Certifying the spin gap of a C₁₂H₁₂ non-Kekulé diradical with one pentagon in the extended Hubbard model

The molecule is C₁₂H₁₂, with the SMILES [CH2]C(=C)C(=C)C1=C([CH2])C=CC1=C. Its 12 carbons, numbered in that order, have one π orbital each, and the 12 bonds are 1–2–3, 4–5, 6–7–8, 9–10–11–12, 2–4, 4–6, 6–11 and 7–9. The Hamiltonian is H = −t Σ hᵢⱼ + U Σ nᵢ↑nᵢ↓ + V Σ (nᵢ − 1)(nⱼ − 1), where hᵢⱼ = Σσ (c†ᵢσ cⱼσ + h.c.) hops along a bond. Here t = 1, U = 3 and V = 1 on the bonds, so energies are in units of t.

For 12 π electrons in this finite lattice model, E(S) is the lowest energy with total spin S. Which spin lies lowest, and by how much?

Bounds are rounded outwards (lower ones down, upper ones up). Gaps and ratios come from the rounded numbers.

The Hückel levels are −2.381, −1.835, −1.247, −1, −0.570, 0 (twice), 0.445, 0.845, 1.685, 1.802 and 2.255, so 12 free electrons leave an open shell, with two in the two orbitals at 0. That level is spanned by |1⟩ − |3⟩ and |5⟩ − |6⟩ + |8⟩ + |12⟩, which share no atom. The odd ring on atoms 6, 7, 9, 10 and 11 puts the graph outside Lieb's theorem. The table has the first four of the seven possible spins.

S | multiplets | free electrons | E(S) ≤ (Lanczos vector)
0 | 226,512 | −14.07 | −9.1951
1 | 382,239 | −14.07 | −9.1595
2 | 196,625 | −13.05 | −8.5023
3 | 44,044 | −11.21 | −7.3353

The trial states suggest Δ = E(1) − E(0) ≈ 0.0356, but a positive lower bound on Δ needs a lower bound on E(1) above −9.1951. We minimize ⟨H⟩ over moments for which ⟨A†B⟩ is a positive semidefinite matrix, and verify the dual solution in interval arithmetic. The sector enters as ⟨A†Z⟩ = 0 for Z = Σnᵢ − 12 and the total Sᶻ − S and S⁺, which annihilate a multiplet's top state. Moments are averaged over the four permutations of the atoms that preserve H. Rung 0 draws A and B from 1, cᵢσ, nᵢ, nᵢ↑nᵢ↓, cᵢ↑cᵢ↓ and the spins Sᵢ, and each later rung adds a family, all together with adjoints, spin-rotated images and i ↔ j.

rung | added | moments | seconds | E(0) ≥ | E(1) ≥ | Δ ≥ | Δ ≤
0 | – | 257 and 467 | 0.6 | −14.0416 | −14.0416 | −4.8465 | 4.8821
1 | nᵢ↓cᵢ↑ on the 12 atoms | 358 and 669 | 1.1 | −11.8271 | −11.6552 | −2.4601 | 2.6676
2 | c†ᵢσ cⱼσ′ and cᵢσ cⱼσ′ on the 12 bonds | 759 and 1717 | 7.9 | −10.1348 | −9.9716 | −0.7765 | 0.9753
3 | Sᶻᵢcⱼ↑ + S⁻ᵢcⱼ↓ on the 12 bonds | 1073 and 2345 | 15 | −9.7711 | −9.7043 | −0.5092 | 0.6116
4 | nᵢcⱼ↑ on the 12 bonds | 1564 and 3347 | 34 | −9.5992 | −9.5233 | −0.3282 | 0.4397

No rung proves Δ > 0: the last leaves 0.3638 between the bounds on E(1), which is 10 times the expected gap. The differences of each rung's two lower bounds, 0.1719, 0.1632, 0.0668 and 0.0759 from rung 1 on, are only estimates. At rung 2, a rotation-invariant mixture with only ⟨S²⟩ ≥ 2 has 759 moments and gives E(1) ≥ −10.1267, a loss of 0.1551. Keeping Sᶻ = 1 but dropping the condition on S⁺ gives −9.9832, a loss of 0.0116.

Some uncertified moments at rung 4, beside the symmetry-averaged trial states', are:

moment | S = 0, optimum | S = 0, trial | S = 1, optimum | S = 1, trial
⟨Sᶻ₁⟩ | 0.000 | 0.000 | 0.261 | 0.285
⟨Sᶻ₂⟩ | 0.000 | 0.000 | −0.057 | −0.069
⟨Sᶻ₄⟩ | 0.000 | 0.000 | −0.015 | −0.043
⟨Sᶻ₅⟩ | 0.000 | 0.000 | 0.140 | 0.163
⟨Sᶻ₆⟩ | 0.000 | 0.000 | 0.115 | 0.184
⟨Sᶻ₇⟩ | 0.000 | 0.000 | −0.024 | −0.050
⟨Sᶻ₈⟩ | 0.000 | 0.000 | 0.156 | 0.153
⟨Sᶻ₉⟩ | 0.000 | 0.000 | 0.015 | −0.006
⟨h₁₂⟩ | 1.186 | 1.197 | 1.190 | 1.209
⟨h₂₄⟩ | 0.738 | 0.667 | 0.700 | 0.608
⟨h₄₅⟩ | 1.323 | 1.372 | 1.333 | 1.421
⟨h₄₆⟩ | 0.961 | 0.933 | 0.957 | 0.908
⟨h₆₇⟩ | 0.895 | 0.840 | 0.893 | 0.852
⟨h₇₈⟩ | 1.313 | 1.430 | 1.292 | 1.420
⟨h₇₉⟩ | 0.835 | 0.711 | 0.850 | 0.709
⟨h₉,₁₀⟩ | 1.476 | 1.572 | 1.440 | 1.574
electrons per orbital at −0.570 | 1.785 | 1.818 | 1.721 | 1.828
electrons per orbital at 0.000 | 0.998 | 1.002 | 0.998 | 1.001
electrons per orbital at 0.445 | 0.225 | 0.186 | 0.289 | 0.186
electrons per orbital at 0.845 | 0.147 | 0.165 | 0.160 | 0.148

For other values of V the first rungs give these lower bounds on Δ.

V | E(0) ≤ | E(1) ≤ | difference | rung 1 | rung 2 | rung 3
0 | −7.770 | −7.728 | 0.042 | −0.802 | −0.706 | −0.260
0.375 | −8.247 | −8.207 | 0.040 | −1.317 | −0.714 | −0.333
0.75 | −8.789 | −8.751 | 0.038 | −1.953 | −0.740 | −0.426
1.5 | −10.156 | −10.127 | 0.029 | −3.779 | −0.953 | −0.810
3 | −17.812 | −16.514 | 1.298 | −5.756 | −0.966 | −0.966